A lower bound from overlapping impurity models for the dianion of 1,2,4,5-tetramethylenebenzene in the Hubbard model

The neutral parent is C₁₀H₁₀, with the SMILES [CH2]C1=CC(=C)C(=C)C=C1[CH2]. Its 10 carbons, numbered in that order, have one π orbital each, and the 10 bonds are 1–2–3–4–5, 6–7, 8–9–10, 2–9, 4–6 and 6–8. The Hamiltonian is H = −t Σ hᵢⱼ + U Σ nᵢ↑nᵢ↓, where hᵢⱼ = Σσ (c†ᵢσ cⱼσ + h.c.) hops along a bond. Here t = 1 and U = 4, so energies are in units of t.

We bound E₀, the lowest energy of this finite lattice model with 12 π electrons, by writing H as small impurity models plus free electrons.

Bounds are rounded outwards (lower ones down, upper ones up). Gaps and their percentages come from the printed numbers.

The Hückel levels are ±2.303, ±1.618, ±1.303, ±0.618 and 0 (twice), so 12 free electrons close a shell below a gap of 0.618. The best determinant found, which breaks spin symmetry with |n↑ − n↓| up to 0.78, gives 1.866 and a Lanczos vector of spin 0 over 44,100 determinants gives E₀ ≤ 0.488. The difference, 1.378, serves as the correlation energy.

Let P be the spin-summed density matrix of free electrons at a temperature τ. For τ = 1, the best of seven tried for single atoms, the chemical potential is 0.58 and the occupations, each rounded from its full value, are 1.89, 1.80, 1.74, 1.54, 1.28 (×2), 0.98, 0.65, 0.52 and 0.30. In P, atom i is tied to just one other orbital, its bath fᵢ ∝ Σ Pᵢⱼcⱼ over j ≠ i. Since 4n↑n↓ = 2(n − 1)² + 2(n − 1), we take from H, for each atom, the two-orbital piece 2(nᵢ − 1)² − vΣσ(c†ᵢσfᵢσ + h.c.) + a(nᵢ − 1) + b(Σσ f†ᵢσfᵢσ − 1), with fᵢ normalized. What remains has no interaction, and the lowest energies of all the parts add up to a lower bound, although the fᵢ overlap. A piece's lowest energy is taken over all electron numbers. Below, fᵢ is row i of 100P, rounded and without its smallest entries, for the first of the equivalent atoms; v, a and b are tuned; and the slack is the piece's mean in the symmetry-averaged trial state less its bound.

atoms | fᵢ ∝ | v | a | b | energy ≥ | slack
1, 5, 7, 10 | 39c₂ − 4c₃ − 4c₉ − 2c₄ − 2c₈ − 2c₁₀ | 0.41 | −1.64 | −0.21 | −0.4251 | 0.107
2, 4, 6, 9 | 39c₁ + 37c₃ + 35c₉ − 4c₆ − 4c₁₀ − 3c₄ − 3c₈ − 2c₅ | 0.78 | −1.34 | −0.4 | −0.9271 | 0.145
3, 8 | 37c₂ + 37c₄ − 4c₁ − 4c₅ − 4c₈ − 3c₆ − 3c₉ − 2c₇ − 2c₁₀ | 0.54 | −1.59 | −0.31 | −0.5990 | 0.104

The 10 pieces add up to at least −6.6068. H's one-body matrix less theirs has eigenvalues e = 1.2325, 1.6866, 1.7364, 1.7378, 1.7388, 1.7474, 1.7515, 1.9747, 2.0047 and 2.5495, and the remainder is Σ e(n − 1) over those orbitals, plus (U/2)(12 − 10) = 4. With 12 electrons Σ e(n − 1) is at least 1.599, so E₀ ≥ 4 + 1.599 − 6.6068 = −1.0078. The 10 pieces' slacks add up to 1.216, which is 81% of the 1.4958 between this and the upper bound. The pieces take so much hopping that the gap at the Fermi level shrinks from 0.618 to almost nothing in the remainder.

With P unrounded, τ sets how far the baths reach. A piece can also be a bond with its baths (orthogonalized to it and each other), any one-body terms and tuned shares of U. Each bound is found and verified in about 0.1 s for atoms and 0.5 s for bonds, and gaps are shares of the correlation energy.

τ | neighbours' share of Σ Pᵢⱼ², i ≠ j | E₀ ≥ from 10 atoms | gap | E₀ ≥ from 10 bonds | gap
0.1 | 79% | −1.057 | 112% | −0.142 | 46%
0.2 | 86% | −1.065 | 113% | −0.150 | 46%
0.3 | 90% | −1.058 | 112% | −0.149 | 46%
0.5 | 94% | −0.999 | 108% | −0.103 | 43%
0.7 | 97% | −0.965 | 105% | −0.077 | 41%
1 | 98% | −0.957 | 105% | −0.087 | 42%
2 | 99.6% | −1.060 | 112% | −0.159 | 47%

At τ = 0.7, the 14 connected triples with their baths (up to six orbitals, 17 s) give E₀ ≥ 0.220, a gap of 19%. Without baths, the bounds and gaps are −3.684 (303%) for atoms, −1.958 (178%) for bonds, −1.034 (110%) for triples and −0.026 (37%) for connected sets of four. At best, 0.220 ≤ E₀ ≤ 0.488. At other U, the best of those temperatures give:

U | best determinant | E₀ ≤ | τ | E₀ ≥ from atoms | gap | τ | E₀ ≥ from bonds | gap
0.5 | −9.8536 | −9.8972 | 0.1 | −9.9576 | 139% | 0.1 | −9.9162 | 44%
1 | −8.030 | −8.201 | 0.1 | −8.396 | 114% | 0.1 | −8.269 | 40%
2 | −4.427 | −5.053 | 0.1 | −5.686 | 101% | 0.1 | −5.288 | 38%
8 | 11.515 | 9.945 | 1 | 7.800 | 137% | 1 | 9.083 | 55%